Gap between bands −2 and −1 in the continuum model of graphene twisted by 1°, with a 50 meV bias

Write wave vectors in the basis of two unit moiré reciprocal vectors, the second 60° anticlockwise of the first, so that G has integer entries and K = (1/3, 1/3). In one valley and in meV, layer 1 has 300 σ·p + 25 with p = k + G + K, and layer 2 has 300 σ·p − 25 with p = k + G − K. Tunnelling from 2 to 1 is T = Σ (80 + 100 σ·n) exp(iq·r), over q = (−1/3, −1/3), (2/3, −1/3), (−1/3, 2/3), where n is q's direction turned anticlockwise by 90°. Number the bands in order as …, −1, 1, …, continuing from the bare cones. Bound Δ = min E₋₁(k) − max E₋₂(k).

Bounds, including those on ‖W‖ and |k| below, are rounded outwards (lower ones down, upper ones up). Percentages and bounds on Δ come from the printed numbers.

T is 80 times one sum of three phases on its diagonal, and 100 times two others off it, and the three sums' squared sizes add up to 9. So W, which is all of H but the kinetic term, has ‖W‖ ≤ 3√(80² + 100²) + 25 ≤ 410.

H has no lowest level, so a truncated matrix A gives no bound by itself. In the window |E| < 110, and for |k| ≤ 0.578, an omitted wave keeps a margin d = 300(|G ± K| − 0.578) − 410 − 110. If every d is positive, the omitted block of H − E has an inverse between ±1/d, even while W is being switched on. So by the Schur complement, with N states kept, bands −2 and −1 lie between levels N/2 − 1 and N/2 of A − R and the same levels of A + R, where R = Σ W|p⟩⟨p|W/d over the omitted states. A bound counts only if it falls inside the window. Where a coarse search puts the edges:

states | least d | E₋₂ at Γ, in A | certified | E₋₁ at Γ, in A | certified
24 | 300(√(7/3) − 0.578) − 520 ≈ −235 | −26.45 | no bound | −4.45 | no bound
48 | 300(√(13/3) − 0.578) − 520 ≈ −69 | −25.16 | no bound | −4.37 | no bound
108 | 300(√(25/3) − 0.578) − 520 ≈ 173 | −25.12 | [−25.18, −25.06] | −4.20 | [−4.27, −4.14]
168 | 300(√(37/3) − 0.578) − 520 ≈ 360 | −25.121 | [−25.122, −25.120] | −4.203 | [−4.204, −4.202]

In A, E₋₂ is too low with 24 or 48 states, and E₋₁ is too low with 24 or 48 states. Threefold rotations leave 1/3 of the zone, a polygon with corners Γ = (0, 0), M′ = (1/2, −1/2), M = (0, 1/2), K′ = (2/3, −1/3) and K = (1/3, 1/3).

k | bare cones | E₋₂ | E₋₁
Γ | −173, −173 | [−25.2, −25.1] | [−4.3, −4.2]
M′ | −87, −87 | [−86.2, −86.0] | [−0.5, −0.4]
K | −173, 0 | [−76.8, −76.6] | [1.4, 1.5]
K′ | −173, 0 | [−89.5, −89.4] | [−1.6, −1.4]

A is affine in k. On a triangle, the top Ritz value of A + R in the centre's states up to band −2 is convex, and so greatest at a corner. Six triangles give E₋₂ ≤ 1.2:

corners | top Ritz value there
Γ, M, (1/6, 1/6) | −0.7, −81.1, −56.0
Γ, (1/3, −1/6), K | −2.7, −39.9, −60.4
Γ, M′, (1/3, −1/6) | 1.2, −81.4, −55.9
(1/6, 1/6), M, K | −57.8, −80.6, −70.2
(1/3, −1/6), M′, K′ | −58.5, −81.9, −83.5
(1/3, −1/6), K′, K | −52.9, −74.8, −49.4

For E₋₁, add to A − R a large multiple of the projector on the centre's states up to band −2. By its rank, the least eigenvalue is still at most the level that bounds E₋₁. That is concave, and so least at a corner. Six triangles give E₋₁ ≥ −21.6:

corners | least eigenvalue there
Γ, M, (1/6, 1/6) | −19.8, −10.3, −1.7
Γ, (1/3, −1/6), K | −20.4, −17.4, −18.5
Γ, M′, K′ | −21.6, −7.5, −12.5
(1/6, 1/6), M, K | −4.1, −6.4, −4.1
(1/3, −1/6), (1/2, 0), K | −16.4, −2.1, −11.7
(1/3, −1/6), K′, (1/2, 0) | −6.3, −7.6, −7.4

Conversely, E₋₂ ≥ −23.424 at about (0.047, −0.023), found by the bisection below, and E₋₁ ≤ −4.202 at Γ, so Δ ≤ 19.222. The slack is the distance to that, as a share of its size. Now bisect the worst cell repeatedly, each half keeping its parent's bound if that is better.

triangles | max E₋₂ ≤ | min E₋₁ ≥ | Δ ≥ | slack | time
6 + 6 | 1.2 | −21.6 | −22.8 | 219% | 0.5 s
24 + 24 | −22.1 | −10.0 | 12.1 | 37% | 2.5 s
100 + 100 | −23.410 | −4.261 | 19.149 | 0.38% | 10 s
100 + 400 | −23.410 | −4.204 | 19.206 | 0.083% | 27 s

So 19.206 ≤ Δ ≤ 19.222 meV. Discarding the cells whose bounds rule them out puts the maximum within 0.018 of (0.047, −0.023) and the minimum within 0.0091 of Γ, up to symmetry, so the gap is indirect.